Is there a complete gap above band 2 of a square lattice with plane group p4gm?

An atom in the infinite continuum has H = −∇² + V with

V = −2 cos x cos y + 1.5 (sin 2x sin y − sin x sin 2y) + 0.8 (cos 3x cos y + cos x cos 3y).

Lengths are in units of a/2π and energies of (2πħ/a)²/2m, for a square of side a. Reciprocal vectors G = (h, j) have integer entries, and |G|² = h² + j². Bound Δ = min E₃(k) − max E₂(k), over the whole Brillouin zone of the primitive cell.

Bounds are rounded outwards (lower ones down, upper ones up), and squared distances are rounded up. Percentages and bounds on Δ come from the printed numbers, unless marked “before rounding” or “by slope”.

Term by term V ≥ −(2×1 + 1.5×2 + 0.8×2) = −6.6, and subdividing the cell proves V ≥ v = −2.06. Treated as separate oscillators (uncertified), the wells give no gap above band 2, to the digits shown.

well at (in units of π) | per primitive cell | V | curvatures κ | quanta √(2κ) | lowest level
(0.33, 0.19) | 8 | −2.05 | 4.81, 6.72 | 3.10, 3.67 | 1.34

Symmetry and time reversal leave 1/8 of the zone, a triangle with corners Γ = (0, 0), X = (1/2, 0) and M = (1/2, 1/2), where |k|² ≤ 1/2. Plane waves up to a cutoff give upper bounds. On the rest H(k) ≥ d(G) = (|G| − |k|max)² − 2.06. If every d exceeds 0.8, subtracting Σ V|G⟩⟨G|V/(d − 0.8) over them (Schur) gives a lower matrix, whose levels below 0.8 are lower bounds at every k. Where a coarse search puts the edges, the two matrices give:

G² up to | waves | least d | E₂ at Γ | E₃ at M
2 | 9 | (√4 − 0.707)² − 2.06 ≈ −0.4 | ≤ 0.001, no lower bound | ≤ 0.706, no lower bound
5 | 21 | (√8 − 0.707)² − 2.06 ≈ 2.4 | [−0.186, −0.036] | [0.094, 0.431]
13 | 45 | (√16 − 0.707)² − 2.06 ≈ 8.8 | [−0.088, −0.075] | [0.3770, 0.3860]
29 | 97 | (√32 − 0.707)² − 2.06 ≈ 22.4 | [−0.081859, −0.081841] | [0.380945, 0.381028]

With 97 waves, the symmetry points and corners show that Δ ≤ 0.382 + 0.082 = 0.464:

k | levels for V = 0 | lower bands, roughly | E₂ | E₃
Γ | 0, 1 (×4) | −0.54 | [−0.082, −0.081] | [0.514, 0.515]
X | 1/4 (×2), 5/4 (×4) | −0.37 | [−0.369, −0.368] | [0.697, 0.698]
M | 1/2 (×4) | −0.33 | [−0.331, −0.330] | [0.380, 0.382]

In between, use that H(k) − |k|² is affine in k. Cut the domain into six cells and freeze the two lowest states of each centre. Their top Ritz value is at least E₂ and convex in k, so the corners prove E₂ ≤ −0.068:

corners | top Ritz value there
Γ, (1/8, 0), (1/16, 1/16) | −0.068, −0.101, −0.092
(1/16, 1/16), (1/8, 0), (1/8, 1/8) | −0.093, −0.101, −0.128
(1/8, 0), (1/4, 0), (1/8, 1/8) | −0.106, −0.172, −0.114
(1/8, 1/8), (1/4, 0), (1/4, 1/4) | −0.124, −0.152, −0.213
(1/4, 0), X, (1/4, 1/4) | −0.176, −0.331, −0.165
(1/4, 1/4), X, M | −0.197, −0.279, −0.230

For E₃, cut the domain afresh, and in each cell add to the lower matrix a large multiple of the projector on the centre's two lowest states. That has rank two, so the least eigenvalue μ is still at most E₃. For any point c, μ − |k − c|² is concave in k, so its least value at the corners bounds the whole cell. With rounded entries this gives E₃ ≥ 0.367:

corners | μ there | c | squared distance to c | least difference
Γ, X, (1/4, 1/4) | 0.396, 0.662, 0.404 | (0.12, 0.12) | 0.029, 0.159, 0.034 | 0.367
(1/4, 1/4), X, (1/2, 1/4) | 0.380, 0.670, 0.479 | (1/4, 1/4) | 0, 0.125, 0.063 | 0.380
(1/4, 1/4), (1/2, 1/4), (3/8, 3/8) | 0.431, 0.464, 0.388 | (3/8, 3/8) | 0.032, 0.032, 0 | 0.388
(3/8, 3/8), (1/2, 1/4), (1/2, 3/8) | 0.378, 0.477, 0.404 | (3/8, 3/8) | 0, 0.032, 0.016 | 0.378
(3/8, 3/8), (1/2, 3/8), (7/16, 7/16) | 0.394, 0.402, 0.382 | (7/16, 7/16) | 0.008, 0.008, 0 | 0.382
(7/16, 7/16), (1/2, 3/8), M | 0.382, 0.402, 0.372 | M | 0.008, 0.016, 0 | 0.372

Conversely, E₂ ≥ −0.081859 at Γ and E₃ ≤ 0.381028 at M, so Δ ≤ 0.462887. The slack is the distance to that, as a share of its size. Now bisect the worst cell repeatedly, each half keeping its parent's bound if that is better. Here the corner values and distances aren't rounded. For comparison, the last column uses only that √(E + 2.06) has slope at most 1 in k, with at least as many cells.

cells | max E₂ ≤ | min E₃ ≥ | Δ ≥ | slack | time | Δ ≥, by slope
1 + 1 | 0.099 | 0.163 | 0.064 | 86% | 13 ms | −1.448
6 + 6 | −0.068 | 0.369 | 0.437 | 5.6% | 95 ms | −0.314
24 + 24 | −0.08184 | 0.38094 | 0.46278 | 0.023% | 0.4 s | 0.155

So 0.46278 ≤ Δ ≤ 0.462887, and the gap is complete. Before rounding, the cutoff's uncertainty in the two levels behind the upper bound makes up nearly all of this interval. Discarding the cells whose bounds rule them out puts the maximum within 0.0056 of Γ and the minimum within 0.023 of M, up to symmetry, so the gap is indirect.

The same proof at other depths gives:

V scaled by | max E₂ | min E₃ | Δ
0.25 | [0.743, 0.744] | [0.580, 0.581] | [−0.164, −0.162]
0.5 | [0.476, 0.477] | [0.578, 0.579] | [0.101, 0.103]
0.75 | [0.201, 0.202] | [0.506, 0.507] | [0.304, 0.306]
1 | [−0.081859, −0.08184] | [0.38094, 0.381028] | [0.46278, 0.462887]

The gap opens between 0.25 and 0.5 times this depth.